Bose–Hubbard model on the tetragonal lattice at fixed chemical potential: moment bootstrap

Each site of the infinite tetragonal lattice (square layers directly above one another) holds any number of bosons, n = b†b. A site has 4 in-plane bonds and 2 interlayer bonds.
H = −Σ_in-plane (b_i†b_j + h.c.) − ¼ Σ_interlayer (b_i†b_j + h.c.) + 4 Σ n_i(n_i − 1) − 11 Σ n_i.
Bound e, the lowest energy per site over all particle numbers.

Bounds and proved ranges are rounded outwards (lower ends down, upper ends up). Gaps come from the rounded bounds.

For a first lower bound, dropping (b_i − b_j)†(b_i − b_j) ≥ 0 from every bond leaves 4n(n − 1) − (31/2)n on each site. For n = 0, 1, 2, … this convex function starts 0, −31/2, −23, −45/2, −14, so e ≥ −23.

Trial states give the upper bounds −19.191 from a mean-field product with ⟨n⟩ = 2.28 and |⟨b⟩| = 1.38; −19.259 from a product of clusters of 4 sites.

The bootstrap works with the moments of a large periodic lattice's ground state, which stays a ground state when averaged over the space group, complex conjugation and the global phase. Let 1 be a neighbour of site 0 across an in-plane bond and 2 be a neighbour across an interlayer bond, and average over the choices. Then
e = −11⟨n⟩ + 4⟨b†²b²⟩ − 4⟨b₀†b₁⟩ − ½⟨b₀†b₂⟩.
Minimizing this under constraints that the ground state obeys gives a lower bound. For any operators O, the matrix ⟨O†O′⟩ is positive (positivity), and ⟨[H, O]⟩ = 0 (stationarity). As no O can lower the energy, the matrix G(O, O′) = ½⟨O†[H, O′] + O′†[H, O]⟩ is positive too (stability). For example,
G(b, b) = 11⟨n⟩ − 8⟨b†²b²⟩ + 4⟨b₀†b₁⟩ + ½⟨b₀†b₂⟩
G(b†, b†) = −11 + 5⟨n⟩ + 8⟨b†²b²⟩ − 4⟨b₀†b₁⟩ − ½⟨b₀†b₂⟩
G(n, n) = 4⟨b₀†b₁⟩ + ½⟨b₀†b₂⟩
G(b², b²) = 14⟨b†²b²⟩ − 16⟨b†³b³⟩ + 8⟨b₀†²b₀b₁⟩ + ⟨b₀†²b₀b₂⟩
G(b†b², b†b²) = 3⟨b†²b²⟩ − 13⟨b†³b³⟩ − 8⟨b†⁴b⁴⟩ + 8⟨b₀†²b₀b₁⟩ + ⟨b₀†²b₀b₂⟩ + 4⟨b₀†³b₀²b₁⟩ + ½⟨b₀†³b₀²b₂⟩
G(b†², b†²) = −28 + 40⟨n⟩ + 82⟨b†²b²⟩ + 16⟨b†³b³⟩ − 16⟨b₀†b₁⟩ − 2⟨b₀†b₂⟩ − 8⟨b₀†²b₀b₁⟩ − ⟨b₀†²b₀b₂⟩
G(b, b†b²) = 3⟨b†²b²⟩ − 8⟨b†³b³⟩ + 4⟨b₀†²b₀b₁⟩ + ½⟨b₀†²b₀b₂⟩

The first rung is positivity for the operators 1, b₀², b₀³, and b, b† and n on site 0 and its 6 neighbours. Later rungs add stationarity and stability, which grow with the moments in use, and these groups of operators with their adjoints (not counting any that the first rung has):
hops (12 operators): b_i†b_j, n_j on bonds at site 0
far (36 operators): b within two steps
cubics (62 operators): b_i, n_i b_i, n_i b_j, b_i†b_j² on the hops' bonds
pairs (25 operators): b_i², b_i b_j there
quartics (37 operators): b_i†²b_i², b_i†²b_i b_j, n_i n_j there
integers: ⟨O†(n₀ − m)(n₀ − m − 1)O′⟩ is positive, for m = 0…3 and O of degree 2 or less
Each dual certificate is checked in interval arithmetic. Its residual is controlled by a priori bounds ⟨b†ᵏbᵏ⟩ ≤ 3.0, 5.7, 9.0, 11, … for k = 1, 2, …, which follow from G(bᵏ, bᵏ) ≥ 0.

Each row keeps the earlier constraints. Where there was a choice, the first column shows the gap that each candidate would leave, and the best was taken. Gaps to −19.259 are relative to the size of the best trial state's hopping energy, which is 8.63.
gap if added | added | moments | largest matrix | e ≥ | gap | seconds (other candidates excluded)
– | first rung | 15 | 8 | −23.766 | 52% | 0.03
– | stationarity and stability | 27 | 8 | −23.766 | 52% | 0.03
hops 10%, far 52%, cubics 19%, pairs 52%, quartics 35%, integers 43% | hops | 139 | 20 | −20.152 | 10% | 0.1
far 10%, cubics 6.9%, pairs 7.7%, quartics 5.8%, integers 10% | quartics | 325 | 57 | −19.758 | 5.8% | 0.5
far 5.8%, cubics 4.9%, pairs 5.8%, integers 5.5% | cubics | 893 | 57 | −19.684 | 4.9% | 3
far 3.6%, pairs 4.9%, integers 4.9% | far | 1251 | 57 | −19.569 | 3.6% | 7
pairs 3.6%, integers 3.6% | pairs | 1251 | 57 | −19.568 | 3.6% | 8
– | integers | 1251 | 57 | −19.566 | 3.6% | 7
The last rung has 112 stationarity equations. Its gap is 7.9% without stability, 6.9%* without quartics, 5.5% without cubics, 5.5% without hops, 4.9% without far, 3.7% without stationarity and still 3.6% without pairs or without integers. An asterisk means that the solver stalled short of the optimum, and the entry is the best that was certified with those constraints or some of them.

Some optimal moments of the first and last rungs follow. They are uncertified, and quantities at an optimum use their unrounded values. Extremizing a moment on the last rung, with the energy held below the best trial state's, proves a range for it. A dash marks a first-rung moment that isn't in e, or a range that wasn't calculated.
moment | first rung | last rung | proved range
⟨n⟩ | 2.44 | 2.29 | 2.19 to 2.38
⟨b†²b²⟩ | 3.50 | 3.60 | 3.23 to 3.91
⟨b₀†b₁⟩ | 2.44 | 1.95 | 1.78 to 2.03
⟨b₀†b₂⟩ | 2.437 | 1.875 | –
⟨n₀n₁⟩ | – | 5.149 | –
⟨b†³b³⟩ | – | 3.467 | –
At the last optimum, G(b, b†b²)² ≤ G(b, b) G(b†b², b†b²) reads 0.162² ≤ 5.17 × 4.24. The density is strictly between 2 and 3, which excludes a Mott insulator of integer filling. In all, −19.566 ≤ e ≤ −19.259. Fitted to the last rung's moments, the operator A ≈ b₀ + 0.92n₀b₀ − 0.61 Σ_in-plane b_j − 0.14 Σ_interlayer b_j + 0.097n₀ Σ_in-plane b_j + 0.016n₀ Σ_interlayer b_j − 0.082 Σ_in-plane n_j b_j − 0.089 Σ_interlayer n_j b_j has ⟨A†A⟩ = 0.011 before rounding, against 2.3 for its first term alone, so its square is a nearly tight constraint.

With stationarity, stability, hops, quartics and cubics added, at other chemical potentials:
coefficient of Σ n | e ≥ | trial state's e | ⟨n⟩
−7 | −11.55 | −11.16 | 1.60 to 1.91
−9 | −15.36 | −14.95 | 1.86 to 2.17
−13 | −24.53 | −24.07 | 2.38 to 2.67
−15 | −29.88 | −29.40 | 2.64 to 2.93